Temple's bound for LiH₅⁷⁺ as a piece of the triangular lattice

Nuclei 1–6, of charges 1, 1, 3, 1, 1, 1, are fixed in the xy plane at (0,0), (1,1), (3,1), (4,2), (6,2) and (8,2), with x in units of 0.4 and y in units of 0.4√3. An electron in ℝ³, at distances r₁, …, r₆ from them, has H = −½Δ − 1/r₁ − 1/r₂ − 3/r₃ − 1/r₄ − 1/r₅ − 1/r₆ in atomic units. We enclose its ground energy E from a trial function's mean ⟨H⟩ and variance σ².

Bounds are rounded outwards (lower ones down, upper ones up), and gaps come from the printed numbers. Each basis's ⟨H⟩ and Eckart's numerator are rounded up, and ρ and Eckart's denominator down.

The point group is Cs, and no two sites are equivalent. The distances, which the sums use unrounded, are
site | to 1 | to 2 | to 3 | to 4 | to 5 | to 6 | others' charge/distance, summed | ⟨H⟩ in its 1s orbital
1 | 0 | 0.8 | 1.39 | 2.12 | 2.77 | 3.49 | 4.54 | −4.23
2 | 0.8 | 0 | 0.8 | 1.39 | 2.12 | 2.88 | 6.54 | −5.09
3 | 1.39 | 0.8 | 0 | 0.8 | 1.39 | 2.12 | 4.42 | −8.84
4 | 2.12 | 1.39 | 0.8 | 0 | 0.8 | 1.6 | 6.82 | −5.31
5 | 2.77 | 2.12 | 1.39 | 0.8 | 0 | 0.8 | 5.50 | −4.74
6 | 3.49 | 2.88 | 2.12 | 1.6 | 0.8 | 0 | 3.93 | −3.84

The ground state has no node, so the group leaves it unchanged, and all trial functions below are invariant too. If ρ is at most the next level of that symmetry, then ⟨(H−E)(H−ρ)⟩ ≥ 0, so E ≥ ⟨H⟩ − σ²/(ρ − ⟨H⟩) once ⟨H⟩ < ρ. Birman–Schwinger with N Sturmian shells on each of the 6 sites and a bounded tail certifies these floors under the first three such levels:
N | lowest | second | third | time
2 | −11.3 | −6.90 | −6.66 | 40 ms
4 | −9.42 | −5.80 | −5.20 | 50 ms
6 | −9.09 | −5.66 | −4.90 | 0.1 s
8 | −9.01 | −5.63 | −4.83 | 1.0 s
10 | −8.970 | −5.619 | −4.799 | 3.7 s
So take ρ = −5.62.

As a first trial function u, add up
e^(−8r₂²);
3e^(−r₃²) + 10e^(−8r₃²);
e^(−8r₄²).
With T = −½Δ and V = T − H, normalized u has ⟨T⟩ = 4.09, ⟨V⟩ = 12.66, ‖Tu‖² = 56.7, 2⟨Tu,Vu⟩ = 177.5 and ⟨V²⟩ = 221.5. So ⟨H⟩ is in [−8.58, −8.57] and σ² = ‖Hu‖² − ⟨H⟩² ≈ 56.7 − 177.5 + 221.5 − 73.5, from unrounded integrals, is at most 27.3, which gives E ≥ −8.58 − 27.3/2.95 ≥ −17.9.

Now give each site Gaussians with exponents 0.2×2.5ʲ, j = 0–31 for s, 1–10 for p, 1–6 for d and 2–4 for f, and keep their combinations of that symmetry; the interval integrals take 25 s. Temple uses the Ritz vector, and Lehmann's bound is Temple's maximized over the basis, which grows in j or in angular momentum, whichever gives the smaller σ². The split is the percentage of σ² within 0.04 of a site, from 0.04 to 0.4, and beyond 0.4 (uncertified).
basis | size | ⟨H⟩ | σ² ≤ | split | Temple | Lehmann | its gap/(−E)
s, j≤3 | 24 | −8.478 | 21.1 | 38/54/8 | −15.87 | −12.28 | 43%
s, j≤6 | 42 | −8.899 | 15.7 | 86/13/1 | −13.69 | −11.15 | 25%
s, j≤10 | 66 | −8.913 | 3.31 | 94/3/3 | −9.92 | −9.69 | 8.7%
s, j≤15 | 96 | −8.913 | 0.511 | 63/19/18 | −9.07 | −9.07 | 1.8%
s, j≤20 | 126 | −8.9133 | 0.223 | 16/43/41 | −8.982 | −8.976 | 0.70%
sp, j≤20 | 246 | −8.9273 | 0.0510 | 65/18/17 | −8.943 | −8.943 | 0.18%
sp, j≤25 | 276 | −8.92735 | 0.0215 | 16/42/42 | −8.9339 | −8.9334 | 0.068%
spd, j≤25 | 384 | −8.92798 | 0.00448 | 78/13/9 | −8.9294 | −8.9293 | 0.015%
spd, j≤31 | 420 | −8.927986 | 0.00133 | 25/43/32 | −8.92839 | −8.92831 | 0.0036%
spdf, j≤31 | 492 | −8.927998 | 0.000486 | 50/22/28 | −8.92815 | −8.92813 | 0.0015%
In the last row Temple's bound is 0.000486/3.31 ≈ 0.00015 under ⟨H⟩, and beats the Sturmian floor −8.970.

Raising the top exponent from 1907 to 186265 divides σ² by 6.5 and lifts Temple's bound by 0.85, while the unrounded ⟨H⟩ moves by 6×10⁻⁵. A missing cusp costs variance in proportion to (charge × ψ)² at the site. The best ψ has |ψ| = 0.073 at {1}, |ψ| = 0.43 at {2}, |ψ| = 2.9 at {3}, |ψ| = 0.46 at {4}, |ψ| = 0.096 at {5} and |ψ| = 0.010 at {6}, which, counting every site, predicts shares of <1%, <1%, 99%, <1%, <1% and <1%; within 0.04 of the sites, the row s, j≤10 has <1%, <1%, 99%, <1%, <1% and <1%. In the row s, j≤6, Lehmann's vector cuts Temple's error, measured from −8.927998, 2.1-fold although only 59% of it is the wanted state; 20% is the last row's second Ritz state, at −5.61.

Leaving out some of the 492 functions moves the two unrounded bounds as follows:
left out | ⟨H⟩ rises by | Lehmann falls by
j>10 | 6.1×10⁻⁵ | 0.52
exponents up to 0.5 | 4.8×10⁻⁵ | 0.00012
p | 0.00049 | 0.0056
d | 0.00030 | 0.0029
f | 1.2×10⁻⁵ | 0.00018
those on {1} | 6.4×10⁻⁵ | 0.00028
those on {2} | 0.0021 | 0.0038
those on {3} | 0.46 | 1.3
those on {4} | 0.0023 | 0.0037
those on {5} | 9.4×10⁻⁵ | 0.00016
those on {6} | 1.1×10⁻⁶ | 1.0×10⁻⁵

With ρ = −6.9 from N = 2, Temple's last gap would be 0.00024 in place of 0.00015. Lehmann's method with two levels under ρ = −4.8 gives E ≥ −8.92810. Its floor for the second level of this symmetry, with the second Ritz value, puts that level in [−5.61224, −5.61208], which is [3.31575, 3.31602] above E. By Eckart's inequality, at most (⟨H⟩ − E)/(ρ − E) ≤ 0.00011/3.30 ≤ 3.4×10⁻⁵ of the last Ritz vector's squared norm lies outside the true state. Altogether −8.9281 ≤ E ≤ −8.927998.